Magnetization steps of spins 1 on a gyroelongated hexagonal bipyramid

All 14 sites have spin s = 1. H = Σ J Sᵢ·Sⱼ over 36 bonds:
J = 1 on the path 1–2–…–12, 1–6, 1–7, 1–8, 1–13, 2–8, 2–9, 2–13, 3–9, 3–10, 3–13, 4–10, 4–11, 4–13, 5–11, 5–12, 5–13, 6–12, 6–13, 7–12, 7–14, 8–14, 9–14, 10–14, 11–14, 12–14
Bound the lowest energy E(S) of each total spin. With M the total Sᶻ, which M are provably the ground state's in H − hM?

Bounds on E(S) are rounded outwards (lower ones down, upper ones up). Gaps, steps and percentages come from the printed numbers.

The polarized state has E(14) = 36×1 = 36. A magnon Σ uᵢS⁻ᵢ lowers this by ε if εuᵢ = Σⱼ J sⱼ(uᵢ − uⱼ). Here Σⱼ J sⱼ is 5 on {1…12} and 6 on {13,14}, which leads to ε(ε − 3)(ε − 5)²(ε − 7)⁵(ε − 8)(ε² − 8ε + 13)² = 0. The largest ε is 8. With each spin split into 2s spins 1/2, magnons are bosons whose hard cores and SᶻSᶻ repulsion (J > 0) only raise the energy, so E(14 − k) ≥ 36 − 8k, and ε is the saturation field. A mode with this ε has u = 3 on {14}, 1 on {1…6}, −1 on {7…12} and −3 on {13}.

For S = 6, split H − 4.5M into solvable pieces and their symmetry images, whose minima add up to a lower bound. S(A) sums the spins on the sites A. M′ is a piece's own M:
  0.25 S(1,2,8)² − M′ is least at spin 1: 0.25×2 − 1×1 = −0.5 [12 images]
  0.25 S(1,2,13)² − 0.75M′ is least at spin 1: 0.25×2 − 0.75×1 = −0.25 [12 images]
Bonds in several pieces get their full J: 2×0.5 = 1 on 1–2, 1–7, 1–13 (and bonds equivalent by symmetry). The pieces' fields total 3×1 + 2×0.75 = 4.5 on 1…12; 6×0.75 = 4.5 on 13, 14. Subtract the squares' s(s+1) terms, 36. The sum is −12×0.5 − 12×0.25 − 36 = −45, so at M = S, E(S) ≥ −45 + 4.5S.

A moment bound minimizes ⟨H⟩ requiring only ⟨O†O⟩ ≥ 0 for spin polynomials O of a given degree, and that S² acts as S(S+1) in the moments used. From degree 2 it also uses two facts about a sector's lowest state: ⟨[H, Sᵢ·Sⱼ×Sₖ]⟩ = 0, and ⟨[O, [H, O]]⟩ ≥ 0 for O = Σ c Sᵢ·Sⱼ. At S = 6 the sizes are 9 (<0.1 s) and 231 (0.3 s) moments. Certified bounds on E(S), with the pieces retuned for each S:
S | multiplets | magnons ≥ | pieces ≥ | degree 1 ≥ | degree 2 ≥ | trial ≤
13 | 13 | 28.000 | 27.409 | 15.499 | 27.755 | 28.000
12 | 91 | 20.000 | 18.818 | 8.999 | 20.207 | 20.535
11 | 441 | 12.000 | 11.250 | 2.999 | 13.380 | 13.841
10 | 1638 | 4.000 | 4.500 | −2.501 | 7.266 | 7.889
9 | 4914 | −4.000 | −2.000 | −7.501 | 1.769 | 2.683
8 | 12,285 | −12.000 | −8.000 | −12.001 | −3.160 | −2.181
7 | 26,091 | −20.000 | −13.500 | −16.001 | −7.540 | −6.569
6 | 47,619 | −28.000 | −18.000 | −19.501 | −11.372 | −10.447
5 | 75,075 | −36.000 | −22.500 | −22.501 | −14.658 | −13.300
4 | 102,102 | −44.000 | −26.000 | −25.001 | −17.392 | −15.920
3 | 118,482 | −52.000 | −29.000 | −27.001 | −19.571 | −18.058
2 | 113,841 | −60.000 | −31.500 | −28.501 | −21.189 | −19.621
1 | 83,097 | −68.000 | −33.750 | −29.501 | −22.246 | −20.762
0 | 30,537 | −76.000 | −36.000 | −30.001 | −22.754 | −21.378

Relative to the spectrum's width, about 36 + 21.378 = 57.378, the worst gaps to the trial energies are 95.2% for magnons (at S = 0), 25% for pieces (at S = 0), 22% for degree 1 (at S = 13) and 2.7% for degree 2 (at S = 2).

M = S is lowest wherever its trial energy − hS is below the lower bound − hS′ of every other spin S′. That proves these steps below saturation:
  M = 12 between h = 20.535 − 13.38 = 7.155 and 28 − 20.535 = 7.465
  M = 13 between h = 28 − 20.207 = 7.793 and 36 − 28 = 8
The widest of these, at 6/7 of the full M, spans 3.9% of the saturation field. The table leaves M = 0, 1, 2, 3, 4, 5, 6, 7, 8, 9, 10 and 11 undecided.